NO¹⁴⁺ at a bond length of 0.6, 3dπ state: a lower bound for an excited state, by cutting at its nodes

An electron moves around two fixed nuclei on the z axis: A, of charge 8, at z = −0.3, and B, of charge 7, at z = 0.3. Its distances are a from A and b from B. In atomic units, without the constant Coulomb energy between A and B,
  H = −∇²/2 + V, with V = −8/a − 7/b.
Use the prolate spheroidal coordinates λ = 5(a + b)/3 and μ = 5(a − b)/3, and let p = λ² − μ², so that λ ≥ 1, −1 ≤ μ ≤ 1 and V = 10μ/(3p) − 50λ/p. The eigenfunctions with angular momentum 1 about the axis can be taken to be (x + iy) times a function of λ times a function of μ. E is the energy of the one with no nodes in λ and one node in μ, named here by its united-atom limit. Numerically, E ≈ −12.9678 (computed). The task is to prove E ≥ −12.976 without a basis set.

With the factor x + iy taken out, 0.18p(H + 12.976) acts as the sum of
  L = −(λ² − 1)∂²/∂λ² − 4λ∂/∂λ + 2.33568λ² − 9λ and
  M = −(1 − μ²)∂²/∂μ² + 4μ∂/∂μ + 0.6μ − 2.33568μ².
Let F be L's eigenvalue with no nodes, and G be M's with one node. If −12.976 is replaced by a higher energy, F + G falls, because p > 0, and it vanishes at E. So the claim is that F + G ≥ 0. Numerically F ≈ −2.98147 and G ≈ 2.98715, so the two lower bounds can afford to lose 0.00568 between them.

To bound an eigenvalue with n nodes, cut the range at any n points. Vanishing there is n conditions, so by the min–max principle the eigenvalue is at least the lowest of the pieces' own lowest eigenvalues, for functions that vanish at the cuts. Nothing is lost if the cuts are at the true nodes. By Barta's inequality, a piece's lowest eigenvalue is at least the infimum of w = Lφ/φ, or Mφ/φ, for any smooth φ that is positive inside it. Take φ to be exp(−S) times a factor that vanishes at the cuts, with separate coefficients in S on each piece. Each round works on one variable, and first tries moving its cuts, if any are free to move. If there are none, or that wins back too little of the loss, it adds a term instead. The terms to try are drawn at random from a short list, with some constants sized from the computed mean of λ. They are judged by the total over the pieces, since moving the cuts can share out a gain. Optimized values are only computed. The losses come from the printed numbers, as does the final percentage, which is rounded up.

λ needs no cut.
On λ ≥ 1, with φ = exp(−αλ),
  w = −α²(λ² − 1) + (4α − 9)λ + 2.33568λ².
The best choice is α ≈ 1.16, for which inf w ≈ −3.45.

First cut μ at the node of the united atom's spherical harmonic, μ = 0.
On −1 ≤ μ ≤ 0, with φ = −μ exp(−αμ),
  w = 2α(1 − μ²)/μ + 4 − α²(1 − μ²) + (0.6 − 4α)μ − 2.33568μ².
The best choice is α ≈ 0.000, for which inf w ≈ 1.06.
On 0 ≤ μ ≤ 1, with φ = μ exp(−αμ),
  w = 2α(1 − μ²)/μ + 4 − α²(1 − μ²) + (0.6 − 4α)μ − 2.33568μ².
The best choice is α ≈ 0.000, for which inf w ≈ 2.26.

Round 1. The bounds lose 0.47 on F and 1.9 on G, so work on G. The lowest piece is −1 ≤ μ ≤ 0. A piece's level rises as it shrinks, so adjust the cut numerically, towards equal bounds. Rounded, the new cut is at μ = −0.05, and inf w on the pieces is 1.68 and 1.67.

Round 2. The bounds lose 0.47 on F and 1.3 on G, so work on G. An attempt to move the cut gains little. The piece whose bound is furthest below its own computed level is −0.05 ≤ μ ≤ 1, where the best S is about 0.101μ, for which w is 4.0, 3.9, 3.4, 2.9 and 2.1 at μ = 0, 0.2, 0.5, 0.7 and 0.9. Try another term in S:
  term | inf w on each piece
  μ² | 2.912, 3.040
  ln(2 + μ) | 2.827, 3.002
  1/(2 + μ) | 2.778, 2.977
  ln(1 + μ²) | 2.730, 2.821
  μ³ | 2.776, 2.853
Keep μ², which has the highest total, so that S = αμ + βμ².

Round 3. The bounds lose 0.47 on F and 0.075 on G, so work on F. The best S is about 1.16λ, for which w is −2.25, −3.21, −2.82, 10.83 and 93.55 at λ = 1.1, 1.7, 3, 6 and 12.1. Try another term in S:
  term | inf w
  λ³ | not tried, as it would send w to −∞ for large λ
  1/λ | −3.191
  ln(λ) | −3.058
Keep ln(λ), so that S = αλ + β ln(λ).

Round 4. The bounds lose 0.077 on F and 0.075 on G, so work on F. The best S is about 1.4116λ − 0.51 ln(λ), for which w is −3.003, −2.993, −2.959, 0.823 and 27.153 at λ = 1.1, 1.7, 3, 6 and 12.1. Try another term in S:
  term | inf w
  1/(3 + λ) | −2.98436
  1/(1 + λ) | −3.02524
  λ² | not tried, as it would send w to −∞ for large λ
  ln(3 + λ) | −3.01698
Keep 1/(3 + λ), so that S = αλ + β ln(λ) + γ/(3 + λ).

Round 5. The bounds lose 0.0029 on F and 0.075 on G, so work on G. The lowest piece is −1 ≤ μ ≤ −0.05. A piece's level rises as it shrinks, so adjust the cut numerically, towards equal bounds. Rounded, the new cut is at μ = −0.0594, and inf w on the pieces is 2.9815 and 2.9818.

Round 6. The bounds lose 0.0029 on F and 0.0057 on G, so work on G. An attempt to move the cut gains little. The piece whose bound is furthest below its own computed level is −1 ≤ μ ≤ −0.0594, where the best S is about 0.09985μ − 0.163μ², for which w is 3.0203, 2.9815, 2.9899, 3.0072 and 3.0223 at μ = −1, −0.7, −0.5, −0.3 and −0.1. Try another term in S:
  term | inf w on each piece
  1/(2 + μ) | 2.98772, 2.98392
  μ⁴ | 2.98882, 2.98484
  μ³ | 2.98921, 2.98434
  ln(1 + μ²) | 2.98873, 2.98415
  ln(2 + μ) | 2.98844, 2.98402
Keep μ⁴, which has the highest total, so that S = αμ + βμ² + γμ⁴.

Round 7. The bounds lose 0.0029 on F and 0.0023 on G, so work on F. The best S is about 1.48718λ − 0.24594 ln(λ) + 5.14/(3 + λ), for which w is −2.9780, −2.9830, −2.9801, −2.9156 and 0.3196 at λ = 1.1, 1.7, 3, 6 and 12.1. Try another term in S:
  term | inf w
  1/λ | −2.98182
  1/(1 + λ) | −2.98251
  λ² | not tried, as it would send w to −∞ for large λ
  ln(3 + λ) | −2.98314
Keep 1/λ, so that S = αλ + β ln(λ) + γ/(3 + λ) + δ/λ.

The bounds are now about −2.98182 and 2.98484, whose sum is safely positive. So it is enough to prove F ≥ −2.983 and G ≥ 2.983. On each piece, try subsets of the terms, and keep the fewest that leave room for rounding. Round their coefficients one at a time, optimizing the rest again. With these rounded coefficients, each piece's inequality is one for a polynomial on an interval, and is proved by Bernstein subdivision:
  λ ≥ 1: φ = exp(−S) with S = 1.4948λ − 0.441 ln(λ) + 3.4/(3 + λ) − 0.08/λ gives w ≥ −2.983
  −1 ≤ μ ≤ −0.0594: φ = (−0.0594 − μ) exp(−S) with S = 0.099μ − 0.167μ² + 0.004μ⁴ gives w ≥ 2.983
  −0.0594 ≤ μ ≤ 1: φ = (0.0594 + μ) exp(−S) with S = 0.1μ − 0.172μ² + 0.002μ⁴ gives w ≥ 2.983
Hence F + G ≥ 0, and E ≥ −12.976, which is within 0.064% of the computed E.